Four estimates tested against bounds for hard-core bosons on a graph of six sites and seven bonds

The bonds ⟨ij⟩ are 1–2, 1–3, 2–3, 3–4, 3–5, 3–6, 5–6. N bosons, at most one to a site, have H = Σ [V nᵢnⱼ − t(bᵢ†bⱼ + bⱼ†bᵢ)]. On which side of the lowest eigenvalue E₀ do the usual estimates from three moments of a state φ fall?
  (a) N = 2; t = 3; V = −2; φ is built from a configuration of lowest energy
  (b) N = 2; t = 2 on 1–2, 3–4, 5–6 and 3 elsewhere; V = 1 on 3–4 and 2 elsewhere; φ is built from a configuration of lowest energy
  (c) N = 2; t = 1; V = −2; φ is built from a configuration of lowest energy

Bounds are rounded outwards (lower ones down, upper ones up), while estimates and Ritz values are rounded to the nearest. Percentages come from the rounded numbers as printed.

(a) No off-diagonal element is positive, so by Perron–Frobenius some ground state is nonnegative and has every symmetry. Up to the site permutations (1 5 2 6) and (1 2), the amplitudes (with their weights) are ψ₁ on 110000 (2), ψ₂ on 101000 (4), ψ₃ on 100100 (4), ψ₄ on 100010 (4), ψ₅ on 001100 (1). The weight w counts the configurations that share an amplitude. H is symmetric for the squared norm Σ wψ², and ⟨H⟩ = Σ wψ(Hψ)/Σ wψ². On the amplitudes, H acts as
  (Hψ)₁ = −2ψ₁ − 6ψ₂
  (Hψ)₂ = −3ψ₁ − 5ψ₂ − 3ψ₃ − 6ψ₄
  (Hψ)₃ = −3ψ₂ − 3ψ₃ − 3ψ₅
  (Hψ)₄ = −6ψ₂ − 6ψ₄
  (Hψ)₅ = −12ψ₃ − 2ψ₅

φ = (1, 0, 0, 0, 0) has Hφ = (−2, −3, 0, 0, 0) and H²φ = (22, 21, 9, 18, 0). Its means of H, H² and H³ are −4/2, 44/2, −340/2, so its energy is η = −2, with variance σ² = 18 and third central moment κ = −54. In the span of φ and Hφ, the Ritz values are η + y ± √(y² + σ²) with y = κ/(2σ²), here −7/2 ± √(9/4 + 18) ≈ −8.000, 1.000, and φ's squared overlap with the lower state is p = [1 + y/√(y² + σ²)]/2 ≈ 0.333.

For any positive ψ, the lowest level is a weighted average of the entry-by-entry ratios Hψ/ψ, as the overlap of ψ with that nonnegative ground state shows. So the least ratio is a lower bound (Barta), while ⟨H⟩ is an upper bound. ψ = (32, 59, 27, 50, 30) gives Hψ = (−418, −772, −348, −654, −384), with ratios of about −13.06, −13.08, −12.89, −13.08, −12.8. The least gives E₀ ≥ −772/59 ≥ −13.0848, and ⟨H⟩ = (−26752 − 182192 − 37584 − 130800 − 11520)/(2048 + 13924 + 2916 + 10000 + 900) ≤ −13.0538.

Hence −13.0848 ≤ E₀ ≤ −13.0538, a gap of 0.28% of the trial energy's depth below the best unsymmetrized configuration (at −2). Numerically (uncertified) E₀ ≈ −13.0549, so the lower bound has 96% of the slack.

Set against that enclosure, the estimates from φ (with the Ritz values and p unrounded) are
  Weinstein, η − σ: −6.243, above E₀
  Temple, η − σ²/(β − η) with the upper Ritz value for β: −8.000, above E₀
  Davidson, which multiplies the lower Ritz value's gain on η by 2 − p: −12.000, above E₀
  connected moments, η − σ⁴/κ: 4.000, above E₀
Temple's formula has returned the lower Ritz value, an upper bound: it needs a β that is at most the second level. Weinstein's interval η ± σ always holds some level, but here not the lowest.

(b) Now
  (Hψ)₁ = 2ψ₁ − 6ψ₂
  (Hψ)₂ = −3ψ₁ − 2ψ₃ − 6ψ₄
  (Hψ)₃ = −2ψ₂ − 2ψ₃ − 3ψ₅
  (Hψ)₄ = −6ψ₂ − 4ψ₄
  (Hψ)₅ = −12ψ₃ + ψ₅

φ = (0, 0, 1, 0, 0) has Hφ = (0, −2, −2, 0, −12) and H²φ = (12, 4, 44, 12, 12). Its means of H, H² and H³ are −8/4, 176/4, −528/4, so η = −2, with σ² = 40 and κ = 116. The Ritz values are −11/20 ± √(841/400 + 40) ≈ −7.039, 5.939, and p ≈ 0.612.

ψ = (18, 34, 18, 38, 21) gives Hψ = (−168, −318, −167, −356, −195), with ratios of about −9.33, −9.35, −9.28, −9.37, −9.29. The least gives E₀ ≥ −178/19 ≥ −9.3685, and ⟨H⟩ = (−6048 − 43248 − 12024 − 54112 − 4095)/(648 + 4624 + 1296 + 5776 + 441) ≤ −9.3490.

Hence −9.3685 ≤ E₀ ≤ −9.3490, a gap of 0.21% of the trial energy's depth below the best unsymmetrized configuration (at 0). Numerically E₀ ≈ −9.3493, so the lower bound has 98% of the slack.

Set against that enclosure, the estimates from φ (with the Ritz values and p unrounded) are
  Weinstein: −8.325, above E₀
  Temple: −7.039, above E₀
  Davidson: −8.995, above E₀
  connected moments: −15.793, below E₀

(c) Now
  (Hψ)₁ = −2ψ₁ − 2ψ₂
  (Hψ)₂ = −ψ₁ − 3ψ₂ − ψ₃ − 2ψ₄
  (Hψ)₃ = −ψ₂ − ψ₃ − ψ₅
  (Hψ)₄ = −2ψ₂ − 2ψ₄
  (Hψ)₅ = −4ψ₃ − 2ψ₅

φ = (1, 0, 0, 0, 0) has Hφ = (−2, −1, 0, 0, 0) and H²φ = (6, 5, 1, 2, 0). Its means of H, H² and H³ are −4/2, 12/2, −44/2, so η = −2, with σ² = 2 and κ = −2. The Ritz values are −5/2 ± √(1/4 + 2) ≈ −4.000, −1.000, and p ≈ 0.333.

ψ = (35, 56, 19, 35, 24) gives Hψ = (−182, −292, −99, −182, −124), with ratios of about −5.2, −5.21, −5.21, −5.2, −5.17. The least gives E₀ ≥ −73/14 ≥ −5.2143, and ⟨H⟩ = (−12740 − 65408 − 7524 − 25480 − 2976)/(2450 + 12544 + 1444 + 4900 + 576) ≤ −5.2079.

Hence −5.2143 ≤ E₀ ≤ −5.2079, a gap of 0.20% of the trial energy's depth below the best unsymmetrized configuration (at −2). Numerically E₀ ≈ −5.20802, so the lower bound has 98% of the slack.

Set against that enclosure, the estimates from φ (with the Ritz values and p unrounded) are
  Weinstein: −3.414, above E₀
  Temple: −4.000, above E₀
  Davidson: −5.333, below E₀
  connected moments: 0.000, above E₀